Josephson-coupled rotors on an open chain of four sites

Each site has an angle θᵢ of period 2π, with Lᵢ = −i∂/∂θᵢ and θᵢⱼ = θᵢ − θⱼ. Enclose the lowest eigenvalue E₀ of
  (a) H = 3L₁² + 2L₂² + L₃² + 2L₄² − 6 cos θ₁₂ − 6 cos θ₂₃ − 40 cos θ₃₄
  (b) H = L₁² + L₂² + L₃² + L₄² − 40 cos θ₁₂ − 6 cos θ₂₃ − 40 cos θ₃₄
  (c) H = 2L₁² + 3L₂² + 3L₃² + 2L₄² − 12 cos θ₁₂ − 12 cos θ₂₃ − 12 cos θ₃₄

Bounds are rounded outwards (lower ones down, upper ones up). Percentages come from the rounded numbers as printed.

(a) For positive ψ, the least value of Hψ/ψ is a lower bound (Barta). Take ln ψ = (1/2) cos θ₁₂ + (1/2) cos θ₂₃ + (5/2) cos θ₃₄. With aᵢⱼ for its coefficients and sᵢ = Σⱼ aᵢⱼ, Lᵢ²ψ/ψ = Σⱼ aᵢⱼ cos θᵢⱼ − (Σⱼ aᵢⱼ sin θᵢⱼ)², and by Cauchy–Schwarz the square is at most sᵢΣⱼ aᵢⱼ sin²θᵢⱼ. The sites have s = 1/2, 1, 3, 5/2. For H = Σ CᵢLᵢ² − Σ Jᵢⱼ cos θᵢⱼ, a bond with cosine c then contributes at least −aᵢⱼ(Cᵢsᵢ + Cⱼsⱼ)(1 − c²) − [Jᵢⱼ − aᵢⱼ(Cᵢ + Cⱼ)]c:
  1–2: −(7/4)(1 − c²) − (7/2)c ≥ −7/2, at c = 1
  2–3: −(5/2)(1 − c²) − (9/2)c ≥ −181/40, at c = 9/10
  3–4: −20(1 − c²) − (65/2)c ≥ −2125/64, at c = 13/16
Adding the minima, E₀ ≥ −41.2282.

For an upper bound, take cos²(θ₁₂/2) cos⁴(θ₂₃/2) cos¹⁰(θ₃₄/2). These bonds form a tree, so their angles are independent. A power n has ⟨cos θ⟩ = n/(n + 1), and adds n²/(8n − 4) to ⟨L²⟩ at each end. So ⟨H⟩ = 5·(1/3) + 3·(4/7) + 3·(25/19) − 6·(2/3) − 6·(4/5) − 40·(10/11) ≤ −37.8353.

Hence −41.2282 ≤ E₀ ≤ −37.8353, a gap of 24% of the trial energy's height above the classical minimum (52 − 37.8353 = 14.1647). Numerically (uncertified) E₀ ≈ −38.4866, so the lower bound has 81% of the slack.

(b) Take ln ψ = 3 cos θ₁₂ + (1/2) cos θ₂₃ + 3 cos θ₃₄. The sites have s = 3, 7/2, 7/2, 3. The bonds give
  1–2, 3–4: −(39/2)(1 − c²) − 34c ≥ −2677/78, at c = 34/39
  2–3: −(7/2)(1 − c²) − 5c ≥ −37/7, at c = 5/7
Adding the minima, E₀ ≥ −73.9268.

For an upper bound, take cos¹²(θ₁₂/2) cos⁴(θ₂₃/2) cos¹²(θ₃₄/2). So ⟨H⟩ = 2·(36/23) + 2·(4/7) + 2·(36/23) − 40·(12/13) − 6·(4/5) − 40·(12/13) ≤ −71.2424.

Hence −73.9268 ≤ E₀ ≤ −71.2424, a gap of 18% of the trial energy's height above the classical minimum (86 − 71.2424 = 14.7576). Numerically E₀ ≈ −71.7762, so the lower bound has 80% of the slack.

(c) Take ln ψ = cos θ₁₂ + (1/2) cos θ₂₃ + cos θ₃₄. The sites have s = 1, 3/2, 3/2, 1. The bonds give
  1–2, 3–4: −(13/2)(1 − c²) − 7c ≥ −109/13, at c = 7/13
  2–3: −(9/2)(1 − c²) − 9c ≥ −9, at c = 1
Adding the minima, E₀ ≥ −335/13 ≥ −25.7693.

For an upper bound, take cos⁴(θ₁₂/2) cos⁴(θ₂₃/2) cos⁴(θ₃₄/2). So ⟨H⟩ = 5·(4/7) + 6·(4/7) + 5·(4/7) − 12·(4/5) − 12·(4/5) − 12·(4/5) = −688/35 ≤ −19.6571.

Hence −25.7693 ≤ E₀ ≤ −19.6571, a gap of 37% of the trial energy's height above the classical minimum (36 − 19.6571 = 16.3429). Numerically E₀ ≈ −21.0829, so the lower bound has 77% of the slack.